Extended Bose–Hubbard model on the kagome lattice at fixed chemical potential: moment bootstrap

Each site of the infinite kagome lattice (corner-sharing triangles) holds any number of bosons, n = b†b. A site has 4 neighbours.
H = −Σ_⟨ij⟩ (b_i†b_j + h.c.) + ½ Σ_⟨ij⟩ n_i n_j + (3/2) Σ n_i(n_i − 1) − 4 Σ n_i.
Bound e, the lowest energy per site over all particle numbers.

Bounds and proved ranges are rounded outwards (lower ends down, upper ends up). Gaps come from the rounded bounds.

For a first lower bound, dropping (b_i − b_j)†(b_i − b_j) ≥ 0 and n_i n_j ≥ 0 from every bond leaves (3/2)n(n − 1) − 8n on each site. For n = 0, 1, 2, … this convex function starts 0, −8, −13, −15, −14, −10, so e ≥ −15.

Trial states give the upper bounds −7.144 from a mean-field product with ⟨n⟩ = 1.74 and |⟨b⟩| = 1.28; −7.248 from a product of clusters of 3 sites.

The bootstrap works with the moments of a large periodic lattice's ground state, which stays a ground state when averaged over the space group, complex conjugation and the global phase. Let 1 be a neighbour of site 0, and average over the choices. Then
e = −4⟨n⟩ + (3/2)⟨b†²b²⟩ − 4⟨b₀†b₁⟩ + ⟨n₀n₁⟩.
Minimizing this under constraints that the ground state obeys gives a lower bound. For any operators O, the matrix ⟨O†O′⟩ is positive (positivity), and ⟨[H, O]⟩ = 0 (stationarity). As no O can lower the energy, the matrix G(O, O′) = ½⟨O†[H, O′] + O′†[H, O]⟩ is positive too (stability). For example,
G(b, b) = 4⟨n⟩ − 3⟨b†²b²⟩ + 4⟨b₀†b₁⟩ − 2⟨n₀n₁⟩
G(b†, b†) = −4 + 4⟨n⟩ + 3⟨b†²b²⟩ − 4⟨b₀†b₁⟩ + 2⟨n₀n₁⟩
G(n, n) = 4⟨b₀†b₁⟩
G(b², b²) = 5⟨b†²b²⟩ − 6⟨b†³b³⟩ + 8⟨b₀†²b₀b₁⟩ − 4⟨b₀†²b₁†b₀²b₁⟩
G(b†b², b†b²) = ⟨b†²b²⟩ − 5⟨b†³b³⟩ − 3⟨b†⁴b⁴⟩ + 8⟨b₀†²b₀b₁⟩ − 2⟨b₀†²b₁†b₀²b₁⟩ + 4⟨b₀†³b₀²b₁⟩ − 2⟨b₀†³b₁†b₀³b₁⟩
G(b†², b†²) = −10 + 24⟨n⟩ + 31⟨b†²b²⟩ + 6⟨b†³b³⟩ − 16⟨b₀†b₁⟩ + 16⟨n₀n₁⟩ − 8⟨b₀†²b₀b₁⟩ + 4⟨b₀†²b₁†b₀²b₁⟩
G(b, b†b²) = ⟨b†²b²⟩ − 3⟨b†³b³⟩ + 4⟨b₀†²b₀b₁⟩ − 2⟨b₀†²b₁†b₀²b₁⟩

The first rung is positivity for the operators 1, b₀², b₀³, and b, b† and n on site 0 and its 4 neighbours. Later rungs add stationarity and stability, which grow with the moments in use, and these groups of operators with their adjoints (not counting any that the first rung has):
hops (8 operators): b_i†b_j, n_j on bonds at site 0
far (44 operators): b within three steps
two-step (28 operators): b_i†b_k for two-step paths that contain site 0, other than the hops
cubics (42 operators): b_i, n_i b_i, n_i b_j, b_i†b_j² on the hops' bonds
pairs (17 operators): b_i², b_i b_j there
quartics (25 operators): b_i†²b_i², b_i†²b_i b_j, n_i n_j there
integers: ⟨O†(n₀ − m)(n₀ − m − 1)O′⟩ is positive, for m = 0…3 and O of degree 2 or less
Each dual certificate is checked in interval arithmetic. Its residual is controlled by a priori bounds ⟨b†ᵏbᵏ⟩ ≤ 3.7, 9.8, 24, 51, … for k = 1, 2, …, which follow from G(bᵏ, bᵏ) ≥ 0.

Each row keeps the earlier constraints. Where there was a choice, the first column shows the gap that each candidate would leave, and the best was taken. Gaps to −7.248 are relative to the size of the best trial state's hopping energy, which is 6.59.
gap if added | added | moments | largest matrix | e ≥ | gap | seconds (other candidates excluded)
– | first rung | 9 | 6 | −9.026 | 27% | 0.03
– | stationarity and stability | 26 | 6 | −9.026 | 27% | 0.03
hops 7.5%, far 27%, two-step 10%, cubics 12%, pairs 27%, quartics 26%, integers 27% | hops | 73 | 14 | −7.742 | 7.5% | 0.05
far 7.5%, two-step 5.3%, cubics 6.2%, pairs 6.5%, quartics 6.0%, integers 7.5% | two-step | 160 | 42 | −7.595 | 5.3% | 0.1
far 5.2%, cubics 4.8%, pairs 4.4%, quartics 4.2%, integers 5.3% | quartics | 331 | 67 | −7.523 | 4.2% | 0.3
far 4.1%, cubics 3.9%, pairs 4.1%, integers 4.2% | cubics | 608 | 67 | −7.502 | 3.9% | 1
far 3.2%, pairs 3.9%, integers 3.9% | far | 1353 | 67 | −7.460 | 3.2% | 6
pairs 3.2%, integers 3.2% | pairs | 1355 | 67 | −7.460 | 3.2% | 7
– | integers | 1365 | 67 | −7.460 | 3.2% | 8
The last rung has 91 stationarity equations. Its gap is 4.3% without stability, 4.0% without cubics, 3.9% without two-step, 3.9% without far, 3.7% without hops, 3.7% without quartics and still 3.2% without any one of stationarity, pairs or integers.

Some optimal moments of the first and last rungs follow. They are uncertified, and quantities at an optimum use their unrounded values. Extremizing a moment on the last rung, with the energy held below the best trial state's, proves a range for it. A dash marks a first-rung moment that isn't in e, or a range that wasn't calculated.
moment | first rung | last rung | proved range
⟨n⟩ | 1.90 | 1.77 | 1.66 to 1.84
⟨b†²b²⟩ | 1.71 | 2.25 | 1.95 to 2.45
⟨b₀†b₁⟩ | 1.90 | 1.68 | 1.52 to 1.73
⟨n₀n₁⟩ | 3.610 | 2.956 | –
⟨b†³b³⟩ | – | 1.998 | –
At the last optimum, G(b, b†b²)² ≤ G(b, b) G(b†b², b†b²) reads 0.880² ≤ 1.13 × 5.66. The density is strictly between 1 and 2, which excludes a Mott insulator of integer filling. In all, −7.460 ≤ e ≤ −7.248. Fitted to the last rung's moments, the operator A ≈ b₀ + 0.26n₀b₀ − 0.4 Σ_j b_j + 0.022n₀ Σ_j b_j + 0.016 Σ_j n_j b_j has ⟨A†A⟩ = 0.0026 before rounding, against 1.8 for its first term alone, so its square is a nearly tight constraint.

With stationarity, stability, hops, two-step and quartics added, at other chemical potentials:
coefficient of Σ n | e ≥ | trial state's e | ⟨n⟩
−5/2 | −5.10 | −4.84 | 1.24 to 1.58
−13/4 | −6.25 | −5.99 | 1.40 to 1.73
−19/4 | −8.92 | −8.62 | 1.71 to 2.04
−11/2 | −10.42 | −10.11 | 1.86 to 2.20